A parabolic quantum dot with Dresselhaus coupling in a magnetic field

An electron in the continuum plane has H = ½π² + 4.5r² + 1.25(σ_xπ_x − σ_yπ_y) − 0.1σ_z, with π = p + 1.25(−y, x) for a field B = 2.5, Pauli matrices σ and ħ = m = e = 1. Enclose E, the lowest level with J = L_z − σ_z/2 = 1/2.

Bounds, including intermediate ones, are rounded outwards (lower ones down, upper ones up). Relative gaps and percentages come from the printed numbers.

The Fock–Darwin frequencies are Ω = √(9 + 1.5625) = 3.25 and Ω ± B/2 = 4.5 and 2. With n₊ and n₋ circular quanta, L_z = n₊ − n₋ and the energy is 3.25 + 4.5n₊ + 2n₋ − 0.1σ_z. The coupling raises n₊ while turning ↓ to ↑, with the squared element (1.25·4.5)²(n₊ + 1)/3.25 = (2025/208)(n₊ + 1), and raises n₋ while turning ↑ to ↓, with (25/13)(n₋ + 1). The sector is a chain with energies aᵢ and bonds bᵢ from i to i + 1:
i | n₊, n₋, spin | aᵢ | bᵢ²
0 | 0, 0, ↓ | 3.35 | 2025/208
1 | 1, 0, ↑ | 7.65 | 25/13
2 | 1, 1, ↓ | 9.85 | 2025/104
3 | 2, 1, ↑ | 14.15 | 50/13
4 | 2, 2, ↓ | 16.35 | 6075/208
5 | 3, 2, ↑ | 20.65 | 75/13
6 | 3, 3, ↓ | 22.85 | 2025/52
7 | 4, 3, ↑ | 27.15 | 100/13

Read as a gauge field, the coupling costs 1.5625, and the diamagnetic inequality gives H ≥ 3 − 1.5625 − 0.1 = 1.3375. Completing a square on each mode instead leaves 3.25 + 0.1 − 225/104 for ↓ and 3.25 − 0.1 − 25/26 for ↑, so H ≥ 617/520.

Cutting the chain gives upper bounds. For lower bounds, Cauchy–Schwarz trades each bond b of the tail for shifts −w and −b²/w of its two sites. If the tail then stays above ε, there are at most as many levels below ε as negative pivots dᵢ = aᵢ − ε − bᵢ²/dᵢ₊₁.

Keep 3 sites, with w alternating between 1.6 and 0.3 from b₂ on. Site 3 becomes 14.15 − 0.3 − (2025/104)/1.6 ≥ 1.680, and site 4 becomes 16.35 − 1.6 − (50/13)/0.3 ≥ 1.929. Every two sites these rise by 0.42 and 0.090. At ε = 1.645:
  d₂ = 8.205 − 1.6 ≈ 6.605
  d₁ = 6.005 − (25/13)/6.605 ≈ 5.7138
  d₀ = 1.705 − (2025/208)/5.7138 ≈ 0.0011
With no negative pivots, E ≥ 1.645. The plain cut at ε = 1.659 has
  d₂ = 8.191
  d₁ = 5.991 − (25/13)/8.191 ≈ 5.75622
  d₀ = 1.691 − (2025/208)/5.75622 ≈ −0.00031
With one negative pivot, E ≤ 1.659.

Keep 6 sites, with w alternating between 0.3 and 1.6 from b₅ on. Site 6 becomes 22.85 − 1.6 − (75/13)/0.3 ≥ 2.01923076, and site 7 becomes 27.15 − 0.3 − (2025/52)/1.6 ≥ 2.51105769. Every two sites these rise by 0.090 and 0.42. At ε = 1.64592645:
  d₅ = 19.00407355 − 0.3 ≈ 18.70407355
  d₄ = 14.70407355 − (6075/208)/18.70407355 ≈ 13.14255645
  d₃ = 12.50407355 − (50/13)/13.14255645 ≈ 12.211424714
  d₂ = 8.20407355 − (2025/104)/12.211424714 ≈ 6.609570509
  d₁ = 6.00407355 − (25/13)/6.609570509 ≈ 5.7131201635
  d₀ = 1.70407355 − (2025/208)/5.7131201635 ≈ 0.0000000062
With no negative pivots, E ≥ 1.64592645. The plain cut at ε = 1.64592717 has
  d₅ = 19.00407283
  d₄ = 14.70407283 − (6075/208)/19.00407283 ≈ 13.16720592
  d₃ = 12.50407283 − (50/13)/13.16720592 ≈ 12.211971843
  d₂ = 8.20407283 − (2025/104)/12.211971843 ≈ 6.6096412266
  d₁ = 6.00407283 − (25/13)/6.6096412266 ≈ 5.71312255643
  d₀ = 1.70407283 − (2025/208)/5.71312255643 ≈ −0.000000000036
With one negative pivot, E ≤ 1.64592717.

In exact arithmetic, with gaps relative to the oscillator energy 3.25:
sites | first w | lower | upper | relative gap | seconds
1 | 1.8 | 1.5 | 3.4 | 0.58 | 0.04
2 | 0.3 | 1.643 | 1.711 | 0.021 | 0.04
3 | 1.6 | 1.645 | 1.659 | 0.0043 | 0.04
4 | 0.3 | 1.64591 | 1.64630 | 1.2e-4 | 0.05
5 | 1.6 | 1.645925 | 1.645967 | 1.3e-5 | 0.03
6 | 0.3 | 1.64592645 | 1.64592717 | 2.2e-7 | 0.04
8 | 0.3 | 1.64592647057 | 1.64592647124 | 2.1e-10 | 0.04

The eigenstate's weights on sites 0 to 5 are about 0.7615, 0.2271, 0.0100, 0.0013, 2.9e-5 and 2.4e-6 (uncertified). They give ⟨σ_z⟩ ≈ −0.543. Second-order perturbation theory from site 0 gives 3.35 − (2025/208)/4.3 ≈ 1.086, which is below the best lower bound by 17% of 3.25.

The lowest level at six values of J:
J | without the coupling | lower | upper
3/2 | 7.85 | 5.01437 | 5.01438
1/2 | 3.35 | 1.64592 | 1.64593
−1/2 | 3.15 | 2.11510 | 2.11511
−3/2 | 5.15 | 3.58300 | 3.58301
−5/2 | 7.15 | 5.16791 | 5.16792
−7/2 | 9.15 | 6.81481 | 6.81482
Of these, J = 1/2 is the lowest. Any other J has n₊ ≥ 2 or n₋ ≥ 4, so its quanta carry at least 8. Completing squares with a share 0.5 of that energy absorbs the coupling, and leaves at least 3.25 + 0.5·8 + min(0.1 − (225/104)/0.5, −0.1 − (25/26)/0.5) ≥ 3.023, so J = 1/2 is the ground state.